Building the Kantorovich potential of three electrons on 9 sites of a square lattice

A finite lattice model has three electrons, at most one per site. The sites are A (1,0), B (0,1), C (1,1), D (2,1), E (3,1), F (0,2), G (1,2), H (2,2), J (1,3):

    A
  B C D E
  F G H
    J

The gate-screened pair energy 120(1/r − 1/√(r² + 36)) is rounded to w = 100, 65, 41, 35, 24, 22, 20 at squared distances r² = 1, 2, 4, 5, 8, 9, 10. The mean occupations are ρ = A 0.2, B 0.2, C 0.4, D 0.2, E 0.2, F 0.3, G 0.9, H 0.3, J 0.3. A plan is a mixture of configurations (lists of occupied sites) with these means, and V is the least mean repulsion of any plan. No quantum state with these occupations has less.

The pair energies are
   B   C   D   E   F   G   H   J
A 65 100  65  35  35  41  35  22
B    100  41  22 100  65  35  35
C        100  41  65 100  65  41
D            100  35  65 100  35
E                 20  35  65  24
F                    100  41  65
G                        100 100
H                             65

Given any potential u on the sites, call a configuration's repulsion minus its sum of u its net energy. If c is the lowest of the 84 net energies, averaging gives V ≥ c + Σ u_i ρ_i. Start from the Fermi–Amaldi potential, 2/3 of Σ_{j≠i} w_ij ρ_j, rounded: u = A 92, B 117, C 140, D 127, E 75, F 124, G 114, H 130, J 112. The lowest is BDJ, with c = 111 − 117 − 127 − 112 = −245, so V ≥ −245 + 350.6 = 105.6.

If every lowest configuration has at most k electrons in a set S, but ρ(S) > k, raising u on S by δ gains δ(ρ(S) − k), until a fuller configuration ties. Each step scans many sets for an S with a large gain. It lists the configurations that are lowest, then one that ties with them soonest and its present net energy.
1. S = G has ρ = 0.9 but gets none from BDJ. BDG has 1 there, at 171 − 117 − 127 − 114 = −187, so δ = 58. Now u = (92, 117, 140, 127, 75, 124, 172, 130, 112), c = −245, V ≥ 157.8.
2. S = CFGJ has ρ = 1.9 but gets 1 from BDG, BDJ. DFJ has 2 there, at 135 − 127 − 124 − 112 = −228, so δ = 17. Now u = (92, 117, 157, 127, 75, 141, 189, 130, 129), c = −262, V ≥ 173.1.
3. S = ACG has ρ = 1.5 but gets at most 1 from BDG, BDJ, DFJ. AGJ has 2 there, at 163 − 92 − 189 − 129 = −247, so δ = 15. Now u = (107, 117, 172, 127, 75, 141, 204, 130, 129), c = −277, V ≥ 180.6.
4. S = GH has ρ = 1.2 but gets 1 from AGJ, BDG. AGH has 2 there, at 176 − 107 − 204 − 130 = −265, so δ = 12. Now u = (107, 117, 172, 127, 75, 141, 216, 142, 129), c = −289, V ≥ 183.
5. S = BCFGHJ has ρ = 2.4 but gets 2 from AGH, AGJ, BDG. CFH has 3 there, at 171 − 172 − 141 − 142 = −284, so δ = 5. Now u = (107, 122, 177, 127, 75, 146, 221, 147, 134), c = −299, V ≥ 185.
6. S = DEFGHJ has ρ = 2.2 but gets 2 from AGH, AGJ, BDG, CFH. DFG has 3 there, at 200 − 127 − 146 − 221 = −294, so δ = 5. Now u = (107, 122, 177, 132, 80, 151, 226, 152, 139), c = −309, V ≥ 186.
7. S = BCFGJ has ρ = 2.1 but gets at most 2 from AGH, AGJ, BDG, CFH, DFG. CGJ has 3 there, at 241 − 177 − 226 − 139 = −301, so δ = 8. Now u = (107, 130, 185, 132, 80, 159, 234, 152, 147), c = −325, V ≥ 186.8.
8. S = GH has ρ = 1.2 but gets 1 from AGJ, BDG, CFH, CGJ, DFG. AGH has 2 there, at 176 − 107 − 234 − 152 = −317, so δ = 8. Now u = (107, 130, 185, 132, 80, 159, 242, 160, 147), c = −333, V ≥ 188.4.
9. S = E has ρ = 0.2 but gets none from AGH, AGJ, BDG, CFH, CGJ, DFG. CEG has 1 there, at 176 − 185 − 80 − 242 = −331, so δ = 2. Now u = (107, 130, 185, 132, 82, 159, 242, 160, 147), c = −333, V ≥ 188.8.
10. S = BEFGHJ has ρ = 2.2 but gets 2 from AGH, AGJ, BDG, CEG, CFH, CGJ, DFG. BEG has 3 there, at 122 − 130 − 82 − 242 = −332, so δ = 1. Now u = (107, 131, 185, 132, 83, 160, 243, 161, 148), c = −335, V ≥ 189.

The lowest configurations can now be mixed into ρ, and such a plan attains the bound:
probability | configuration | repulsion | sum of u
0.3 | CGJ | 100 + 41 + 100 = 241 | 576
0.2 | AGH | 41 + 35 + 100 = 176 | 511
0.2 | BEG | 22 + 65 + 35 = 122 | 457
0.2 | DFG | 35 + 65 + 100 = 200 | 535
0.1 | CFH | 65 + 65 + 41 = 171 | 506
Hence V = 0.3·241 + 0.2·176 + 0.2·122 + 0.2·200 + 0.1·171 = 189, which is 73.85 below the mean field, Σ_{i<j} w_ij ρ_i ρ_j = 262.85. Relative to that 73.85, the gap was 113% initially, 22% after step 2, 5.4% after step 5, 0.81% after step 8 and 0.27% after step 9.

An error in the potential leaves the bound valid, at this price:
change | a lowest configuration | change in c | change in Σ u_i ρ_i | loss
u_G + 5 | AGH | −5 | 4.5 | 0.5
u_G − 5 | CFH | 0 | −4.5 | 4.5
u_F + 5 | CFH | −5 | 1.5 | 3.5
u_F − 5 | AGH | 0 | −1.5 | 1.5
u_J + 5 | AGJ | −5 | 1.5 | 3.5
u_J − 5 | AGH | 0 | −1.5 | 1.5
u_B + 5 | BDG | −5 | 1 | 4
u_B − 5 | AGH | 0 | −1 | 1